The Neumann gap of a polyomino of 26 squares

· · · A B C · ·
· · · · D E · ·
F · · G H I · ·
J K L M N O P ·
· Q R · S · T U
V W · · X · · Y
Z · · · · · · ·

With ∂ψ/∂n = 0 on the boundary of these 26 unit squares, the continuum −∇² has λ₁ = 0. Bound λ₂. Does the Payne–Weinberger bound for convex regions survive?

Bounds are rounded outwards (lower ones down, upper ones up). Widths and ratios come from the printed bounds.

Let m be the mean of ψ on a square. Over adjacent pairs, Σ(m − m′)² ≤ ∫|∇ψ|², and the variance within the squares is at most ∫|∇ψ|²/π². Adding the variances between and within them gives 1/λ₂ ≤ 1/a + 1/π², where a is the gap of the squares' graph Laplacian.

Dropping CE, EI, HN, IO and QR leaves a tree. Join every pair of squares by its path. By Cauchy–Schwarz, 26/a is at most the largest total length of the paths through one link.

link | smaller side | sizes | each side's summed distances to it | total length
LM | FJKLQRVWZ | 9, 17 | 21, 53 | 9×17 + 17×21 + 9×53 = 987
GM | ABCDEGHI | 8, 18 | 19, 56 | 8×18 + 18×19 + 8×56 = 934
MN | NOPSTUXY | 8, 18 | 18, 57 | 8×18 + 18×18 + 8×57 = 924
GH | ABCDEHI | 7, 19 | 12, 74 | 7×19 + 19×12 + 7×74 = 879
KL | FJKQVWZ | 7, 19 | 13, 71 | 7×19 + 19×13 + 7×71 = 877
NO | OPTUY | 5, 21 | 10, 78 | 5×21 + 21×10 + 5×78 = 705
DH | ABCDE | 5, 21 | 6, 94 | 5×21 + 21×6 + 5×94 = 701
OP | PTUY | 4, 22 | 6, 99 | 4×22 + 22×6 + 4×99 = 616
KQ | QVWZ | 4, 22 | 6, 93 | 4×22 + 22×6 + 4×93 = 592
PT | TUY | 3, 23 | 3, 121 | 3×23 + 23×3 + 3×121 = 501
QW | VWZ | 3, 23 | 3, 115 | 3×23 + 23×3 + 3×115 = 483
BD | ABC | 3, 23 | 2, 116 | 3×23 + 23×2 + 3×116 = 463
TU | UY | 2, 24 | 1, 144 | 2×24 + 24×1 + 2×144 = 360
VW | VZ | 2, 24 | 1, 138 | 2×24 + 24×1 + 2×138 = 348
JK | FJ | 2, 24 | 1, 100 | 2×24 + 24×1 + 2×100 = 272
NS | SX | 2, 24 | 1, 90 | 2×24 + 24×1 + 2×90 = 252
UY | Y | 1, 25 | 0, 168 | 25 + 168 = 193
VZ | Z | 1, 25 | 0, 162 | 25 + 162 = 187
AB | A | 1, 25 | 0, 140 | 25 + 140 = 165
BC | C | 1, 25 | 0, 140 | 25 + 140 = 165
FJ | F | 1, 25 | 0, 124 | 25 + 124 = 149
DE | E | 1, 25 | 0, 120 | 25 + 120 = 145
SX | X | 1, 25 | 0, 114 | 25 + 114 = 139
HI | I | 1, 25 | 0, 104 | 25 + 104 = 129
LR | R | 1, 25 | 0, 90 | 25 + 90 = 115

So a ≥ 26/987 and λ₂ ≥ 0.0262. The full Laplacian has the diagonal (1, 3, 2, 3, 3, 1, 2, 4, 3, 2, 3, 3, 3, 4, 3, 2, 3, 2, 2, 2, 2, 2, 2, 1, 1, 1). With 0.0587 taken off it, the pivots are 0.941, 1.88, 1.41, 2.21, 1.37, 0.941, 1.94, 2.69, 1.43, 0.879, 1.80, 2.39, 1.85, 2.46, 1.28, 1.16, 2.20, 0.509, 0.709, 0.524, 0.033, 1.94, −61.6, 1.04, 0.179, 0.00024. Only W's is negative, so a > 0.0587 and λ₂ ≥ 0.0583. From above, try a bilinear ψ with these corner values:

  ·   ·   · −11 −11 −10 −10   ·   ·
  ·   ·   · −11 −10 −10 −10   ·   ·
 19  19   ·  −2  −6  −9  −9   ·   ·
 19  18  13   3  −3  −8 −11 −14   ·
 18  17  14   8  −4  −7 −13 −15 −17
 22  20  17  14  −6  −6 −16 −17 −17
 22  22  20   ·  −6  −6   · −18 −18
 23  23   ·   ·   ·   ·   ·   ·   ·

Summed from A to Z, ∫|∇ψ|² = (4 + 4 + 0 + 60 + 6 + 4 + 250 + 124 + 24 + 12 + 100 + 454 + 546 + 100 + 132 + 52 + 108 + 252 + 24 + 52 + 16 + 16 + 76 + 0 + 6 + 6)/6 = 1214/3, ∫ψ² = (4162 + 3784 + 3600 + 2784 + 3252 + 12658 + 268 + 1582 + 3090 + 11670 + 8698 + 3472 + 300 + 1138 + 3486 + 6346 + 10458 + 6444 + 1200 + 8398 + 9808 + 16648 + 14080 + 1296 + 11028 + 18228)/36 = 83939/18 and ∫ψ = 1/4. Without its mean, ψ gives λ₂ ≤ 0.0868. On triangles of diameter h, Crouzeix–Raviart elements with Liu's correction, and conforming linear ones, give these lower and upper bounds:

h | edges | lower | upper | width/upper | time
1 | 178 | 0.0659 | 0.0875 | 25% | 20 ms
1/2 | 668 | 0.0711 | 0.0798 | 11% | 20 ms
1/4 | 2584 | 0.0734 | 0.0769 | 4.6% | 50 ms
1/8 | 10160 | 0.0744 | 0.0759 | 2.0% | 0.4 s (also bounding λ₃ to λ₆)

The farthest corners are 6 apart across and 7 in height. For a convex region, Payne and Weinberger would give λ₂ ≥ π²/85 = 0.116. Here that is false: it is 1.53 times the upper bound 0.0759, and the bilinear trial state already refutes it.